4 + 8 unequal charges on the sphere S⁴ with the Coulomb repulsion 1/r

12 classical particles lie on the unit sphere in ℝ⁵: 4 of kind A with charge q = 1 and 8 of kind B with charge q = 4. A pair at chord distance r has the energy qq′ times 1/r. Enclose the lowest total energy E₀.

Bounds are rounded outwards (lower ones down, upper ones up). Unless stated otherwise, gaps come from the printed bounds.

With t = x·y = 1 − r²/2, two unit charges have f(t) = 1/(2 − 2t)^(1/2). The zonal polynomials of S⁴ are P₁ = t, P₂ = (5t² − 1)/4, P₃ = (7t³ − 3t)/4, P₄ = (21t⁴ − 14t² + 1)/8, … By the addition theorem, Σ_ij z_i z_j P_k(t_ij) ≥ 0 for any weights z.

First take z = q. Then any h = Σ c_k P_k ≤ f with c₁, c₂, … ≥ 0 gives E₀ ≥ [1296c₀ − 132h(1)]/2, as Σq = 36 and Σq² = 132. That is the Delsarte–Yudin problem for M = 108/11 ≈ 9.818 equal particles. If their low multipoles vanished, a particle's partners would have Σ t^j = M⟨t^j⟩ − 1, with the uniform average ⟨t^j⟩, that is −1, 0.9636, −1, … The best h of degree m touches f at the nodes t of their Gauss or Radau rule, with weights w, and proves 66 Σ w f. The table uses the unrounded t and w.
m | t (w) | f(t) | lower bound
1 | −0.113 (8.82) | 0.6701 | 390.01
2 | −1 (0.96), −0.005 (7.85) | 0.5000, 0.7055 | 397.51

A single h touches f at the same t for all pairs, whatever their charges. Instead give pairs of the kinds a and b their own h_ab = c_ab + Σ G_k[a, b] P_k ≤ f. If the matrices G_k are positive semidefinite, each multipole term T_k = ½ Σ_ij q_i q_j G_k[a_i, a_j] P_k(t_ij) is nonnegative, and E is a constant plus Σ_pairs qq′(f − h_ab) + Σ T_k. A certificate of degree 3, checked in interval arithmetic, is
h_AA = 0.7651 + 0.4957 P₁ + 0.3559 P₂ + 0.2421 P₃
h_AB = 0.75959 + 0.4172 P₁ + 0.2186 P₂ + 0.0644 P₃
h_BB = 0.74045 + 0.3576 P₁ + 0.1343 P₂ + 0.0172 P₃
The G_k pass an exact positivity test, with determinants 0.0032, 1.1×10⁻⁵, 1.7×10⁻⁵. The constant is qq′c_ab for each pair, less ½q² Σ_k G_k[a, a] for each particle:
E₀ ≥ 6 × 0.7651 + 128 × 0.75959 + 448 × 0.74045 − 2 × 1.0937 − 64 × 0.5091 = 398.76992.

Semidefinite programs give the best certificates. The middle columns are the dual optimum's nearest shell with at least 0.05 partners, as t (partners), and are uncertified.
degree | A around A | A around B | B around B | lower bound | seconds
1 | 0.047 (3) | −0.041 (4) | −0.136 (7) | 390.25 | 0.07
2 | 0.274 (3) | 0.126 (3.32) | −0.05 (6.39) | 398.00 | 0.1
3 | 0.56 (0.49) | 0.19 (3.22) | −0.053 (6.33) | 398.780 | 0.2
4 | 0.56 (0.49) | 0.19 (3.22) | −0.053 (6.33) | 398.780 | 0.2
7 | 0.577 (0.48) | 0.191 (3.21) | −0.052 (6.33) | 398.801 | 0.3
14 | 0.577 (0.48) | 0.191 (3.21) | −0.052 (6.33) | 398.801 | 0.6

The best of 800 numerical descents has its nearest pairs in these ranges (up to four in a row).
pairs | t (partners) | energy of all such pairs
A around A | 0.68 (0.5), 0.58 (0.5), 0.45 (1), −0.39 (1) | 5.4462
A around B | 0.34 (0.25), 0.23 to 0.05 (2.88), −0.46 (0.25), −0.66 (0.13) | 90.9442
B around B | 0.04 to −0.01 (3.75), −0.07 to −0.15 (2.5), −0.95 to −0.97 (0.75) | 302.8812
So 398.801 ≤ E₀ ≤ 399.272. Relative to the correlation energy (the 66.33 saved over random positions), the gap is 2.7% with a single h of degree 2, and with matrices 14% at degree 1, 1.9% at 2, 0.74% at 3, 0.74% at 4, 0.71% at 7 and 0.71% at 14.

From unrounded values, the last gap comes from f − h on BB pairs (23%), T₂ (22%), f − h on AB pairs (18%), T₅ (17%) and other terms, each no larger (20% in all). In the degree-14 certificate, the top eigenvectors of G₁, G₂, …, times the charges, weight a B 3.37, 2.47, 1.06 times as much as an A, against the charge ratio 4.